Casimir bounds for spins 1 on a ring of 15 with third-neighbour bonds

All 15 sites have spin s = 1. H = Σ J Sᵢ·Sⱼ over 30 bonds:
J = 3 on 1–2, 1–15, 2–3, 3–4, 4–5, 5–6, 6–7, 7–8, 8–9, 9–10, 10–11, 11–12, 12–13, 13–14, 14–15
J = 2 on 1–4, 1–13, 2–5, 2–14, 3–6, 3–15, 4–7, 5–8, 6–9, 7–10, 8–11, 9–12, 10–13, 11–14, 12–15
Bound E₀, the lowest of its 1.4×10⁷ energies, by splitting H into solvable pieces.

Bounds are rounded outwards (lower ones down, upper ones up). Gaps, the slack and its shares come from the printed numbers.

If H is a sum of pieces, E₀ is at least the sum of their lowest eigenvalues. S(A) sums the spins on the sites A, so S(A)² = Σ s(s+1) + 2Σ Sᵢ·Sⱼ. Two such spins of sizes a and b, coupled to c (written a ⊗ b → c), have S(A)·S(B) = [c(c+1) − a(a+1) − b(b+1)]/2. Images are under the 30 symmetries generated by (2 15)(3 14)(4 13)(5 12)(6 11)(7 10)(8 9) and (1 2 3 4 5 6 7 8 9 10 11 12 13 14 15).

Minimizing each bond, E₀ ≥ −15×3×1×(1 + 1) − 15×2×1×(1 + 1) = −150. That would need S₁·S(2,4,13,15) = −4×2 = −8, below its minimum −5.

A star is a site with some of its neighbours. A linear program shares the couplings among stars:
  S₁·S(2,4,13,15) ≥ −1×(4 + 1) = −5 [15 images]
  0.5 S₁·S(2,15) ≥ −0.5×1×(2 + 1) = −1.5 [15 images]
Pairs in several pieces get their full J: 2×1 + 2×0.5 = 3 on 1–2; 2×1 = 2 on 1–4 (and pairs equivalent by symmetry). So E₀ ≥ −15×5 − 15×1.5 = −97.5. Bicliques such as S(1,3)·S(2,4,15) gain nothing.

S(A)², S(B)² and S(A)·S(B) commute, so mixed pieces are solvable too, bonded or not:
  −0.01 S₁·S(3,4,5,7,8) + 0.005 S(3,4,5,7,8)² is least at 1 ⊗ 1 → 2: −0.01×1 + 0.005×2 = 0 [30 images]
  −0.07 S₁·S(3,4,5,7,10) + 0.015 S(3,4,5,7,10)² is least at 1 ⊗ 2 → 3: −0.07×2 + 0.015×6 = −0.05 [30 images]
  −0.02 S(1,2)·S(5,6,7,8) + 0.01 S(1,2)² + 0.005 S(5,6,7,8)² is least at 2 ⊗ 4 → 6: −0.02×8 + 0.01×6 + 0.005×20 = 0 [30 images]
  1.18 S₁·S(2,4,13,15) + 0.135 S(2,4,13,15)² is least at 1 ⊗ 4 → 3: 1.18×(−5) + 0.135×20 = −3.2 [15 images]
  −0.17 S(1,7)·S(3,4,5) + 0.025 S(1,7)² + 0.09 S(3,4,5)² is least at 2 ⊗ 1 → 3: −0.17×2 + 0.025×6 + 0.09×2 = −0.01 [15 images]
  −0.69 S₁·S₃ ≥ −0.69×1×1 = −0.69 [15 images]
  −0.06 S₁·S₅ ≥ −0.06×1×1 = −0.06 [15 images]
Pairs in several pieces get their full J: 2×1.18 + 2×0.18 + 4×0.03 + 2×0.02 + 12×0.01 = 3 on 1–2; 3×0.27 + 0.18 + 4×0.03 + 8×0.01 − 2×0.01 − 2×0.07 − 2×0.17 − 0.69 = 0 on 1–3; 2×1.18 + 4×0.03 + 6×0.01 − 2×0.01 − 2×0.02 − 2×0.07 − 2×0.17 = 2 on 1–4; 2×0.27 + 2×0.03 + 4×0.01 − 2×0.01 − 4×0.02 − 0.06 − 2×0.07 − 2×0.17 = 0 on 1–5; 2×0.03 + 2×0.01 − 4×0.02 = 0 on 1–6; 0.27 + 0.05 + 2×0.03 − 2×0.01 − 4×0.02 − 4×0.07 = 0 on 1–7; 2×0.03 − 2×0.01 − 2×0.02 = 0 on 1–8 (and pairs equivalent by symmetry). Subtract the squares' s(s+1) terms, 17.1×2 = 34.2. So E₀ ≥ −30×0.05 − 15×3.2 − 15×0.01 − 15×0.69 − 15×0.06 − 34.2 = −95.1.

Any state's mean energy bounds E₀ from above. A collinear state with 2, 4, 6, 8, 10, 12, 14 down frustrates 1–13, 1–15, 2–14, 3–15 and gives −14×3 − 12×2 + 3×2 + 3 = −57. In a coupled state Sᵢ acts as gᵢS(A) (projection theorem), with g = 1 at first. Joining A to B adds the energy K times the product S(A)·S(B), where K = Σ J gᵢgⱼ over the bonds between them:
  Align S(1,3,14) to 3: g = 1/3.
  Align S(2,15) to 2: g = 1/2.
  Align S(4,6,8) to 3: g = 1/3.
  Align S(5,7) to 2: g = 1/2.
  Align S(9,11,13) to 3: g = 1/3.
  Align S(10,12) to 2: g = 1/2.
  S(1,3,14) with S(2,15), 3 ⊗ 2 → 1: product (2 − 12 − 6)/2 = −8, K = 4×3×(1/3)×(1/2) + 2×2×(1/3)×(1/2) = 8/3, energy −64/3; g scales by (12 − 8)/2 = 2 and −1.
  S(4,6,8) with S(5,7), 3 ⊗ 2 → 1: product (2 − 12 − 6)/2 = −8, K = 4×3×(1/3)×(1/2) + 2×2×(1/3)×(1/2) = 8/3, energy −64/3; g scales by (12 − 8)/2 = 2 and −1.
  S(1,2,3,14,15) with S(4…8), 1 ⊗ 1 → 1: product (2 − 2 − 2)/2 = −1, K = 2×2×(2/3)×(2/3) + 2×(−1/2)×(−1/2) + 3×(2/3)×(2/3) = 65/18, energy −65/18; g scales by 1/2 and 1/2.
  S(1…8,14,15) with S(10,12), 1 ⊗ 2 → 3: product (12 − 2 − 6)/2 = 2, K = 2×2×(−1/4)×(1/2) = −0.5, energy −1; g scales by (2 + 2)/12 = 1/3 and 2/3.
  S(1…8,10,12,14,15) with S(9,11,13), 3 ⊗ 3 → 0: product (0 − 12 − 12)/2 = −12, K = 4×2×(1/9)×(1/3) + 2×3×(1/9)×(1/3) + 4×3×(1/3)×(1/3) + 2×2×(1/3)×(1/3) = 62/27, energy −248/9.
So E₀ ≤ −2×64/3 − 65/18 − 1 − 248/9 = −449/6, with S = 0.

method | certified E₀ | relative gap to −86.193
30 bonds | ≥ −150.000 | 74%
+ 165 stars | ≥ −97.500 | 13%
+ 45 bicliques | ≥ −97.500 | 13%
150 pieces as above | ≥ −95.100 | 10%
best mixed pieces found on pairs, ≤ 6 connected sites, stars or bicliques (0.1 s) | ≥ −94.629 | 9.8%
SDP, ⟨O†O⟩ ≥ 0 for O linear in the spins (7 moments, <0.1 s) | ≥ −136.575 | 58%
SDP, O quadratic (231 moments, 0.3 s) | ≥ −87.476 | 1.5%
collinear | ≤ −57.000 | 34%
coupled | ≤ −74.833 | 13%
matrix-product state (80 multiplets kept, S = 0, 2 s) | ≤ −86.193 | 0

Uncertified ⟨Sᵢ·Sⱼ⟩, averaged over images, in the matrix-product state (coupled state in brackets): −1.303 (−1.156) on 1–2, −0.919 (−0.761) on 1–4. The last split's slack, −86.193 + 95.1 = 8.907, divides among its pieces by how far their means in that state (from unrounded correlations) exceed their minima:
piece | mean | minimum | share with images
1.18 S₁·S(2,4,13,15) + 0.135 S(2,4,13,15)² | −3.042 | −3.2 | 27%
−0.17 S(1,7)·S(3,4,5) + 0.025 S(1,7)² + 0.09 S(3,4,5)² | 0.147 | −0.01 | 26%
−0.07 S₁·S(3,4,5,7,10) + 0.015 S(3,4,5,7,10)² | 0.002 | −0.05 | 18%
−0.69 S₁·S₃ | −0.613 | −0.69 | 13%
−0.02 S(1,2)·S(5,6,7,8) + 0.01 S(1,2)² + 0.005 S(5,6,7,8)² | 0.027 | 0 | 9%
−0.06 S₁·S₅ | −0.037 | −0.06 | 4%
−0.01 S₁·S(3,4,5,7,8) + 0.005 S(3,4,5,7,8)² | 0.011 | 0 | 4%
Rounding makes the shares total 101%.